Building Bazley's bound for ¹Σg⁺, ³Σu⁺ and ¹Σu⁺ in HeH₄⁴⁺ (line, R = 2 bohr)

Two electrons move in the continuum around fixed nuclei: H(1), H(2), He, H(3) and H(4) lie on a line in that order, with spacing R, where R = 2. In atomic units Ĥ = h₁ + h₂ + 1/r₁₂, with h = −∇²/2 − 1/r_H(1) − 1/r_H(2) − 2/r_He − 1/r_H(3) − 1/r_H(4). Energies omit the nuclear repulsion, 2·1/2 + 2·2/2 + 1/4 + 2·2/4 + 2·1/6 + 1/8 ≈ 4.708. The point group is D∞h, of whose rotations about the z axis only multiples of 45° are used to sort the states. In each of the sectors ¹Σg⁺ (totally symmetric), ³Σu⁺ (transforming like z) and ¹Σu⁺, the levels are E₀ ≤ E₁ ≤ …, with each multiplet counted once. Which configurations carry the lower bound on E₀?

Bounds are rounded outwards (lower ones down, upper ones up). Gaps and percentages come from the printed numbers.

The states of h below −0.84 are counted by the eigenvalues above 1 of its Birman–Schwinger kernel. Expanding that in 1925 Sturmians, with a bound on the rest, shows that eigenvalue number 25 is at most 0.984, so there are only 24: 6×σg + 4×σu + 3×πu + 2×πg + δg + δu. Gaussian orbitals |i⟩ approximate those, and 2×σu + πu + πg + 2×σg more, marked °, allow for correlation. Bounds on their residuals prove h ≥ Σ eᵢ|i⟩⟨i| − 0.84(1 − P), where P projects on all 32. These are the main ones used below, with their radius about the centre of charge, their mean inverse distance from each kind of centre (which shows where they sit) and their e:

orbital | √⟨r²⟩ | ⟨1/r_H(1)⟩ | ⟨1/r_H(2)⟩ | ⟨1/r_He⟩ | e
1σg | 0.882 | 0.25 | 0.51 | 1.98 | −3.509
1σu | 2.27 | 0.33 | 0.73 | 0.54 | −2.346
2σg | 2.63 | 0.38 | 0.70 | 0.57 | −2.184
1πu | 2.08 | 0.24 | 0.42 | 0.63 | −1.760
2σu | 3.7 | 0.58 | 0.39 | 0.38 | −1.692
3σg | 3.6 | 0.53 | 0.38 | 0.47 | −1.598
4σg | 3.1 | 0.28 | 0.44 | 0.42 | −1.403
1πg | 3.1 | 0.28 | 0.40 | 0.38 | −1.380
3σu | 3.9 | 0.25 | 0.35 | 0.30 | −1.107
4σu | 4.1 | 0.36 | 0.41 | 0.45 | −1.024
5σg | 4.4 | 0.27 | 0.27 | 0.37 | −0.969
5σu° | 4.2 | 0.62 | 0.54 | 0.43 | −0.710
7σg° | 4.0 | 0.64 | 0.49 | 0.57 | −0.457
6σu° | 3.4 | 0.59 | 0.44 | 0.60 | −0.266
8σg° | 3.6 | 0.42 | 0.40 | 1.43 | −0.218

Without repulsion a configuration has its bare energy, the sum of its e. A state with an electron outside P is only known to lie above −3.509 − 0.84 = −4.349, a ceiling on every bound from these orbitals. Bazley's projection restores part of the repulsion: by Cauchy–Schwarz, 1/r₁₂ is at least the operator that is (Q r₁₂ Q)⁻¹ on a set Q of configurations and 0 elsewhere, so that replacement lowers every level. A bound is set either by an eigenvalue of the matrix inside Q or by something left outside. Q starts from the lowest configuration. Each later step adds the lowest one outside if that holds the bound down, and otherwise the one that gains most at that step. The first few give a certificate: with their bare energies D on a diagonal and a rounded matrix M ≥ Q r₁₂ Q, completing squares in D + M⁻¹ − x leaves as many negative ones as there are eigenvalues below x. That is done with the exact M⁻¹ and shown rounded, without terms under 0.0005, and rounding M and x can leave it a little below the table's row for the same configurations. The conclusions use each table's last row, and not these short certificates.

¹Σg⁺ has 8·9/2 (σg⊗σg) + 6·7/2 (σu⊗σu) + 4·5/2 (πu⊗πu) + 3·4/2 (πg⊗πg) + 1·2/2 (δg⊗δg) + 1·2/2 (δu⊗δu) = 75 configurations. From above, 256 correlated Gaussians give −5.9457, which leaves 1.0723 to recover from bare (1σg)².

added to Q | its bare energy | bound set by | E₀ ≥ | recovered
(1σg)² | −3.509 − 3.509 = −7.018 | Q's matrix | −6.119 | 83.8%
1σg 2σg | −3.509 − 2.184 = −5.693 | Q's matrix | −6.101 | 85.5%
1σg 3σg | −3.509 − 1.598 = −5.107 | Q's matrix | −6.089 | 86.6%
1σg 8σg° | −3.509 − 0.218 = −3.727 | Q's matrix | −6.082 | 87.3%
1σg 5σg | −3.509 − 0.969 = −4.478 | Q's matrix | −6.076 | 87.8%
1σg 7σg° | −3.509 − 0.457 = −3.966 | Q's matrix | −6.069 | 88.5%
1σg 4σg | −3.509 − 1.403 = −4.912 | Q's matrix | −6.062 | 89.2%
all 75 |  | Q's matrix | −6.017 | 93.4%

For the first three, with x = −6.09:

rows of M | rows of M⁻¹, to four decimals | diagonal of D + M⁻¹ − x
1.113  −0.329  −0.214 | 0.9591  0.1474  0.0890 | 0.0311
−0.329  2.562  −0.696 | 0.1474  0.4355  0.0968 | 0.8325
−0.214  −0.696  3.458 | 0.0890  0.0968  0.3142 | 1.2972

The quadratic form is about 1.297(v₃ + 0.069v₁ + 0.075v₂)² + 0.825(v₂ + 0.170v₁)² + 0.0010v₁². Outside Q nothing is below 1σg 4σg at −4.912, so E₀ ≥ −6.09, against the table's −6.089.

³Σu⁺ has 8·6 (σg⊗σu) + 4·3 (πu⊗πg) + 1·1 (δg⊗δu) = 61 configurations. From above, 256 correlated Gaussians give −5.3977, which leaves 0.4573 to recover from bare 1σg 1σu.

added to Q | its bare energy | bound set by | E₀ ≥ | recovered
1σg 1σu | −3.509 − 2.346 = −5.855 | Q's matrix | −5.435 | 91.8%
1σg 2σu | −3.509 − 1.692 = −5.201 | Q's matrix | −5.427 | 93.6%
1σu 2σg | −2.346 − 2.184 = −4.530 | Q's matrix | −5.421 | 94.9%
2σg 2σu | −2.184 − 1.692 = −3.876 | Q's matrix | −5.418 | 95.6%
1σg 4σu | −3.509 − 1.024 = −4.533 | Q's matrix | −5.416 | 96.0%
2σg 4σu | −2.184 − 1.024 = −3.208 | Q's matrix | −5.414 | 96.4%
2σg 6σu° | −2.184 − 0.266 = −2.450 | Q's matrix | −5.413 | 96.7%
all 61 |  | Q's matrix | −5.406 | 98.2%

For the first three, with x = −5.424:

rows of M | rows of M⁻¹, to four decimals | diagonal of D + M⁻¹ − x
2.39  −0.60  −0.43 | 0.4445  0.0730  0.0431 | 0.0135
−0.60  3.59  0.11 | 0.0730  0.2908  −0.0001 | 0.5138
−0.43  0.11  4.25 | 0.0431  −0.0001  0.2397 | 1.1337

The quadratic form is about 1.134(v₃ + 0.038v₁)² + 0.514(v₂ + 0.142v₁)² + 0.0015v₁². Outside Q nothing is below 1σg 3σu at −4.616, so E₀ ≥ −5.424, against the table's −5.421.

¹Σu⁺ has 8·6 (σg⊗σu) + 4·3 (πu⊗πg) + 1·1 (δg⊗δu) = 61 configurations. From above, 256 correlated Gaussians give −5.3472, which leaves 0.5078 to recover from bare 1σg 1σu.

added to Q | its bare energy | bound set by | E₀ ≥ | recovered
1σg 1σu | −3.509 − 2.346 = −5.855 | Q's matrix | −5.394 | 90.8%
1σg 2σu | −3.509 − 1.692 = −5.201 | Q's matrix | −5.382 | 93.1%
1σg 4σu | −3.509 − 1.024 = −4.533 | Q's matrix | −5.376 | 94.3%
1σu 2σg | −2.346 − 2.184 = −4.530 | Q's matrix | −5.373 | 94.9%
1πu 1πg | −1.760 − 1.380 = −3.140 | Q's matrix | −5.372 | 95.1%
1σg 6σu° | −3.509 − 0.266 = −3.775 | Q's matrix | −5.370 | 95.5%
1σg 5σu° | −3.509 − 0.710 = −4.219 | Q's matrix | −5.368 | 95.9%
all 61 |  | Q's matrix | −5.361 | 97.3%

For the first three, with x = −5.38:

rows of M | rows of M⁻¹, to four decimals | diagonal of D + M⁻¹ − x
2.18  −0.70  −0.27 | 0.5060  0.1202  0.0702 | 0.0310
−0.70  3.53  −1.00 | 0.1202  0.3356  0.1006 | 0.5146
−0.27  −1.00  3.66 | 0.0702  0.1006  0.3059 | 1.1529

The quadratic form is about 1.153(v₃ + 0.061v₁ + 0.087v₂)² + 0.506(v₂ + 0.226v₁)² + 0.0010v₁². Outside Q nothing is below 1σg 3σu at −4.616, so E₀ ≥ −5.38, against the table's −5.376.

Taking out of the full Q every configuration with an orbital of one symmetry lowers the bounds by:

orbitals | ¹Σg⁺ | ³Σu⁺ | ¹Σu⁺
σg | 1.001 (to bare (1σg)²) | 0.449 (to bare 1σg 1σu) | 0.494 (to bare 1σg 1σu)
σu | 0.012 | 0.449 (to bare 1σg 1σu) | 0.494 (to bare 1σg 1σu)
πu | 0.021 | 0.003 | 0.005
πg | 0.001 | 0.003 | 0.005
δg | under 0.001 | under 0.001 | under 0.001
δu | under 0.001 | under 0.001 | under 0.001

The full bounds took 18 s. In the vector that attains each (uncertified), the slack comes from the projected repulsion and from replacing h by e. Those two parts reach from the unrounded bound up to that vector's own true energy, and so need not add up to the gap to the Gaussians' upper bound. That gap is also given relative to the ionization energy (the ion's ground energy, from a separate trial function, less this level's upper bound: −3.508 + 5.945 = 2.437 for ¹Σg⁺, −3.508 + 5.397 = 1.889 for ³Σu⁺, −3.508 + 5.347 = 1.839 for ¹Σu⁺).

sector | leading weights | true − projected repulsion | ⟨h₁ + h₂⟩ − bare | gap
¹Σg⁺ | (1σg)² 0.943, 1σg 2σg 0.042, 1σg 3σg 0.0068 | 0.9954 − 0.9088 = 0.0866 | 0.0041 | 0.0713 (2.9%)
³Σu⁺ | 1σg 1σu 0.966, 1σg 2σu 0.028, 1σu 2σg 0.0025 | 0.4310 − 0.4234 = 0.0076 | 0.0017 | 0.0083 (0.44%)
¹Σu⁺ | 1σg 1σu 0.935, 1σg 2σu 0.058, 1σg 4σu 0.0025 | 0.4638 − 0.4475 = 0.0163 | 0.0019 | 0.0138 (0.75%)